Handy–Bessis bounds for the potential 3/r + 0.25r + 0.1r³ (two dimensions, ℓ = 2)

A particle in two dimensions has H = p² + V(r), with V = 3/r + 0.25r + 0.1r³ and ħ = 2m = 1. Its angular momentum is ℓ = 2. Bound the lowest level of this sector, E₀.

Bounds, including derived ones, are rounded outwards (lower ones down, upper ones up). Widths and widening factors come from the printed numbers.

The reduced radial function u obeys −u″ + Uu = Eu, with U = 3.75r⁻² + 3r⁻¹ + 0.25r + 0.1r³, and vanishes at the origin like r^(5/2). The lowest state has no node, so μₜ = ∫rᵗ Gu dr, with G = r^(5/2), are the moments of a positive measure. For a test function Gh, (H − E)Gh = GR with
  R = −h″ − 5r⁻¹h′ + (0.1r³ + 0.25r + 3r⁻¹ − E)h.
At E = E₀, ∫GRu dr = 0. Taking h = rᵗ gives
  0.1μₜ₊₃ + 0.25μₜ₊₁ − Eμₜ + 3μₜ₋₁ − t(t + 4)μₜ₋₂ = 0
With μ₀ = 1, in terms of E, μ₁, μ₋₁ and μ₂,
  μ₃ = 10E − 2.5μ₁ − 30μ₋₁
  μ₄ = −30 + 10Eμ₁ + 50μ₋₁ − 2.5μ₂
  μ₅ = 120 − 25E − 23.75μ₁ + 75μ₋₁ + 10Eμ₂
  μ₆ = 75 + 100E² + 210μ₁ − 50Eμ₁ − 125μ₋₁ − 300Eμ₋₁ − 23.75μ₂

Their Hankel matrix must be positive, also when weighted by r⁻¹. For instance,
  μ₁μ₃ − μ₂² = 10Eμ₁ − 2.5μ₁² − 30μ₁μ₋₁ − μ₂² ≥ 0
  μ₂μ₄ − μ₃² = −100E² + 50Eμ₁ − 30μ₂ + 600Eμ₋₁ − 6.25μ₁² + 10Eμ₁μ₂ − 150μ₁μ₋₁ − 2.5μ₂² + 50μ₂μ₋₁ − 900μ₋₁² ≥ 0
Where that fails, some h has R > 0, which the integral above forbids at E₀. At E = 4.3,
  h = r³ − 50r + 144
  h′ = 3r² − 50
  h″ = 6r
  R = 0.1r⁶ − 4.75r⁴ + 10.1r³ − 9.5r² + 230r − 769.2 + 682r⁻¹
R is positive for r > 0, with minimum 4.5 at r ≈ 1.91. As h > 0 too, the local energy E + R/h exceeds E, and E₀ > 4.3 (Barta).
At E = 6.2,
  h = r⁵ + 100r⁴ − 1300r³ + 5200r² − 5800r − 3150
  h′ = 5r⁴ + 400r³ − 3900r² + 10400r − 5800
  h″ = 20r³ + 1200r² − 7800r + 10400
  R = 0.1r⁸ + 10r⁷ − 129.75r⁶ + 538.8r⁵ − 1522r⁴ + 9300r³ − 40790r² + 78072.5r − 60270 + 19550r⁻¹
R is positive for r > 0, with minimum 29 at r ≈ 3.07. Here h changes sign at r ≈ 3.44. Kept only where h < 0, so that hR < 0, the test function is a trial state of energy below E, so E₀ < 6.2.
The table has the best bounds found as more moments are used, each with an exactly checked h. Diagonalization guides the search for E. The interval's width is relative to the first excitation energy in this sector, E₁ − E₀ ≈ 2.76.

moments up to | matrix size | E₀ | width | seconds
r⁴ | 3 | ≥ 2.6 | — | 0.03
r⁶ | 4 | ≥ 4.5 | — | 0.04
r⁸ | 5 | [4.90, 5.9] | 0.36 | 0.04
r¹⁰ | 6 | [4.93, 5.116] | 0.067 | 0.06
r¹² | 7 | [5.068, 5.109] | 0.015 | 0.07
r¹⁴ | 8 | [5.0747, 5.0804] | 0.0021 | 0.08
r¹⁶ | 9 | [5.0777, 5.07879] | 3.9×10⁻⁴ | 0.09
r²⁰ | 11 | [5.078367, 5.078414] | 1.7×10⁻⁵ | 0.2
r²⁴ | 13 | [5.0784050, 5.07840610] | 4.0×10⁻⁷ | 0.2
r²⁸ | 15 | [5.07840574, 5.07840578] | 1.4×10⁻⁸ | 0.3

With moments up to r¹⁰: leaving out the matrix weighted by r⁻¹ widens the interval to [4.92, 5.116], by a factor of 1.05. Any positive factor may multiply both the measure and the test function, which changes the recursion. With moments up to r¹⁰, and factors scaled to the diagonalized state's size:

factor | E₀ | width
exp(−0.5r) | [5.049, 5.16] | 0.040
exp(−1.4r) | [5.02, 5.097] | 0.028
exp(−3r) | [5.00, 5.107] | 0.039
exp(−0.1r²) | [5.070, 5.101] | 0.011
exp(−0.3r²) | [5.0778, 5.0790] | 4.3×10⁻⁴
exp(−0.7r²) | [−57.5, 5.24] | 23

With the factor exp(−0.3r²),
  R = −h″ + (1.2r − 5r⁻¹)h′ + (0.1r³ − 0.36r² + 0.25r + 3.6 + 3r⁻¹ − E)h
  0.1μₜ₊₃ − 0.36μₜ₊₂ + 0.25μₜ₊₁ + [1.2(t + 3) − E]μₜ + 3μₜ₋₁ − t(t + 4)μₜ₋₂ = 0
At E = 5.073,
  h = r⁵ − 10r⁴ + 20r³ − 3r² + 153r + 291.2
  h′ = 5r⁴ − 40r³ + 60r² − 6r + 153
  h″ = 20r³ − 120r² + 120r − 6
  R = 0.1r⁸ − 1.36r⁷ + 5.85r⁶ − 5.473r⁵ − 8.89r⁴ − 59.17r³ + 310.637r² − 397.969r + 66.0624 + 108.6r⁻¹
R is positive for r > 0, with minimum 0.11 at r ≈ 2.67. Also h > 0, so E₀ > 5.073.
At E = 5.11,
  h = r³ − 3r² − 8.6r − 14
  h′ = 3r² − 6r − 8.6
  h″ = 6r − 6
  R = 0.1r⁶ − 0.66r⁵ + 0.47r⁴ + 3.036r³ + 3.22r² − 30.834r + 31.34 + r⁻¹
R is positive for r > 0, with minimum 0.13 at r ≈ 2.04. Here h changes sign at r ≈ 5.18, so E₀ < 5.11.

moments up to | E₀ with this factor | width | seconds
r⁴ | ≥ 4.92 | — | 0.03
r⁶ | [4.93, 5.102] | 0.062 | 0.04
r⁸ | [5.0746, 5.093] | 0.0067 | 0.05
r¹⁰ | [5.0778, 5.0790] | 4.3×10⁻⁴ | 0.06
r¹² | [5.07833, 5.078427] | 3.5×10⁻⁵ | 0.08
r¹⁴ | [5.0784044, 5.078413] | 3.1×10⁻⁶ | 0.08
r¹⁶ | [5.0784051, 5.07840582] | 2.6×10⁻⁷ | 0.1

Together, these bounds put E₀ in [5.07840574, 5.07840578]. E₀ is concave in the coefficient of r³ in V, with slope ⟨r³⟩. The same method gives E₀ ≥ 4.9779519 at 0.093 and E₀ ≥ 5.1747708 at 0.107. The chords to E₀ ≤ 5.07840578 at 0.1 put ⟨r³⟩ in [13.76, 14.36], and diagonalization gives 14.05.

Perturbation theory about the Coulomb potential −7/r, whose lowest state is r^(5/2) exp(−1.4r), multiplies that state by 1 + h₁ + h₂ + …, with
  h₁ = (4704r − 405r² − 80r³ − 21r⁴)/2352
  h₂ = (7042580613r² − 1203894420r³ − 140513730r⁴ − 24142104r⁵ + 10807930r⁶ + 1399440r⁷ + 151263r⁸)/3794886144
Its partial sums, of the terms as rounded, compare with the best bounds on E₀ as follows.

order | energy term | sum | (sum − nearer bound)/(E₁ − E₀)
0 and 1 | 27961/4900 ≈ 5.706 | 5.706 | 0.23
2 | ≈ −2.270 | 3.436 | −0.60
3 | ≈ 21.126 | 24.562 | 7.1
4 | ≈ −493.605 | −469.043 | −170

Let E* be the lowest level for ℓ = 3. With test functions r^(7/2) exp(−0.3r²) h,
  R = −h″ + (1.2r − 7r⁻¹)h′ + (0.1r³ − 0.36r² + 0.25r + 4.8 + 3r⁻¹ − E)h
  0.1μₜ₊₃ − 0.36μₜ₊₂ + 0.25μₜ₊₁ + [1.2(t + 4) − E]μₜ + 3μₜ₋₁ − t(t + 6)μₜ₋₂ = 0
  μ₃ = −48 + 10E − 2.5μ₁ − 30μ₋₁ + 3.6μ₂
  μ₄ = −202.8 + 36E − 69μ₁ + 10Eμ₁ − 38μ₋₁ + 10.46μ₂
  μ₅ = −450.08 + 104.6E − 272.15μ₁ + 36Eμ₁ − 61.8μ₋₁ − 43.344μ₂ + 10Eμ₂
At E = 6.165,
  h = r⁵ − 9.3r⁴ + 18.6r³ − 16r² + 141.6r + 346.6
  h′ = 5r⁴ − 37.2r³ + 55.8r² − 32r + 141.6
  h″ = 20r³ − 111.6r² + 111.6r − 32
  R = 0.1r⁸ − 1.29r⁷ + 5.458r⁶ − 5.986r⁵ − 4.3755r⁴ − 61.645r³ + 321.864r² − 486.914r + 207.691 + 48.6r⁻¹
R is positive for r > 0, with minimum 0.080 at r ≈ 2.84. Also h > 0, so E* > 6.165.
At E = 6.19,
  h = r³ − r² − 15.8r − 26
  h′ = 3r² − 2r − 15.8
  h″ = 6r − 2
  R = 0.1r⁶ − 0.46r⁵ − 0.97r⁴ + 5.048r³ + 7.4r² − 33.498r + 4.74 + 32.6r⁻¹
R is positive for r > 0, with minimum 0.16 at r ≈ 3.31. Here h changes sign at r ≈ 5.10, so E* < 6.19.
Moments up to r¹⁶ put E* in [6.16675100, 6.16675152], and E* − E₀ in [1.08834522, 1.08834578].